Pairing of 8 active neutrons in the orbits above ¹⁰⁰Sn: quasi-spin bounds

Above a frozen core, the model keeps three levels (d5/2, g7/2, s1/2) at ε = 0, 0.2, 2.4 MeV, with room for Ω = 3, 4, 1 time-reversed pairs. All 8 neutrons are paired (seniority 0). With p_j pairs in level j, and S₊ = Σ S_j₊ creating a pair in any state,
H = 0.4 p₂ + 4.8 p₃ − G S₊S₋, G = 1.5 MeV.
Bound the lowest energy E in this sector.

After allowing for any numerical error, bounds are rounded outwards (lower ones down, upper ones up), and the terms that go into them to the safe side. Gaps come from the printed numbers, unless stated otherwise.

The levels are quasi-spins 3/2, 2, 1/2, with S_j₊S_j₋ = p_j(Ω_j − p_j + 1). The Fermi sea p = (3, 1, 0) gives E ≤ 0.4 − 1.5·(3·1 + 1·4) = −10.1. The total quasi-spin is ≤ 4, so its Casimir gives S₊S₋ ≤ 4·5 = 20 and E ≥ 0.4 − 1.5·20 = −29.6. The state φ that attains 20 fills each level to 1/2, and has energy (1/2)·6.4 − 30 ≤ −26.80.

Pair vibrations (RPA). Close the lowest level, with three pairs and energy 0. Let b = S_j₋/√Ω_j above and S_j₊/√Ω_j below. Then b†b is at most the number of excitations and [b, b†] ≤ 1, so Bogoliubov's sum of squares for true bosons, if stable, still bounds H from below. Give the bosons the coupling 0.026, and bound the other 1.474 of G by the Casimir. The modes solve
3/z + 4/(0.4 − z) + 1/(4.8 − z) = 1/0.026.
At z = 0.246 the left side is at most 12.20 + 25.98 + 0.22 < 1/0.026, so this chemical potential is stable, and the root below that is ≤ 0.128. Its shift from the closed level gives the zero-point energy, and the extra pair counts at the chemical potential, so E ≥ 0 + 0.246 − (0.128 − 0) − 1.474·20 ≥ −29.37.

Schur complement. The state φ draws 4 of 8 places without replacement, so its energy variance is (4·4/7)·[23.68/8 − (6.4/8)²] ≤ 5.303. Orthogonal to φ the quasi-spin is ≤ 3, so S₊S₋ ≤ 3·4 and H ≥ 0.4 − 1.5·12 = −17.6. The lower root of (−26.8 − E)(−17.6 − E) = 5.303 gives E ≥ −27.345.

Two-level pieces. Write H as a sum of two pieces, each with one step of the spectrum and a share of G, so that E is at least the sum of their minima. With q pairs above level k, a piece is tridiagonal in q, for two quasi-spins that Perron–Frobenius makes maximal.
k | piece | quasi-spins | q | lowest ≥
1 | 0.4 q − 0.18 S₊S₋ | 3/2, 5/2 | 1 to 4 | −2.6595
2 | 4.4 q − 1.32 S₊S₋ | 7/2, 1/2 | 0 to 1 | −24.6401
Piece 1 has diagonal (−1.04, −1.36, −0.96, 0.16) and off-diagonal −0.18·(√24, 6, √24). Shifted by 2.6595, its pivots are 1.62, 0.819, 0.276, 0.0015 > 0.
Piece 2 has diagonal (−21.12, −16.72) and off-diagonal −1.32·(4). Shifted by 24.6401, its pivots are 3.52, 0.00032 > 0.
Summing both, E ≥ −27.300.

Barta. No off-diagonal element of H is positive, so E is at least the least local energy Hψ/ψ of any ψ > 0. With the amplitude Π x_j^p_j on each placement of the 4 pairs, Hψ/ψ = Σ 2ε_j p_j − G[4 + (Σ p_j/x_j)(Σ (Ω_j − p_j) x_j)]. For x = 1, 0.966, 0.6782, the five lowest of the 8 fillings p and the highest are
(0, 3, 1): 6 − 1.5·(4 + 4.58009·3.966) ≥ −27.2470
(3, 1, 0): 0.4 − 1.5·(4 + 4.0352·3.5762) ≥ −27.2461
(0, 4, 0): 1.6 − 1.5·(4 + 4.14079·3.6782) ≥ −27.2460
(2, 2, 0): 0.8 − 1.5·(4 + 4.0704·3.6102) ≥ −27.2425
(1, 3, 0): 1.2 − 1.5·(4 + 4.105591·3.6442) ≥ −27.2424
(3, 0, 1): 4.8 − 1.5·(4 + 4.474492·3.864) ≥ −27.1342
So E ≥ −27.2470.

The projected BCS state (S₁₊ + 0.97 S₂₊ + 0.68 S₃₊)⁴|0⟩/4! has a squared norm of about 45.1, the t⁴ coefficient of (1 + t)³ (1 + 0.9409 t)⁴ (1 + 0.4624 t). It has ⟨p⟩ ≈ 1.61, 2.07, 0.324 and, from unrounded values, Σ 2ε_j⟨p_j⟩ ≤ 2.38244 and ⟨S₊S₋⟩ ≥ 19.739693, so E ≤ 2.38244 − 1.5·19.739693 ≤ −27.2270. Barta's least and greatest local energies Hψ/ψ for a converged ψ > 0 (8 components, 10 ms) give −27.2273 ≤ E ≤ −27.2272, with ⟨p⟩ ≈ 1.61, 2.07, 0.322. That upper bound is a gain of 17.1272 MeV on the sea, of which this projected state misses 0.0012%.

The column G = 1.5 gives the gap from each lower bound above to −27.2272, as a share of that gain. The other two use their own gains, and retuned, unrounded bounds.
method | G = 0.375 | G = 1.5 | G = 6 | time
Casimir | 46% | 14% | 3.6% | <1 ms
bosons | 39% | 13% | 3.3% | 40 ms
Schur | 28% | 0.69% | 0.0090% | <1 ms
two-level pieces | 5.6% | 0.43% | 0.025% | 10 ms
Barta | 0.93% | 0.12% | 0.0082% | 10 ms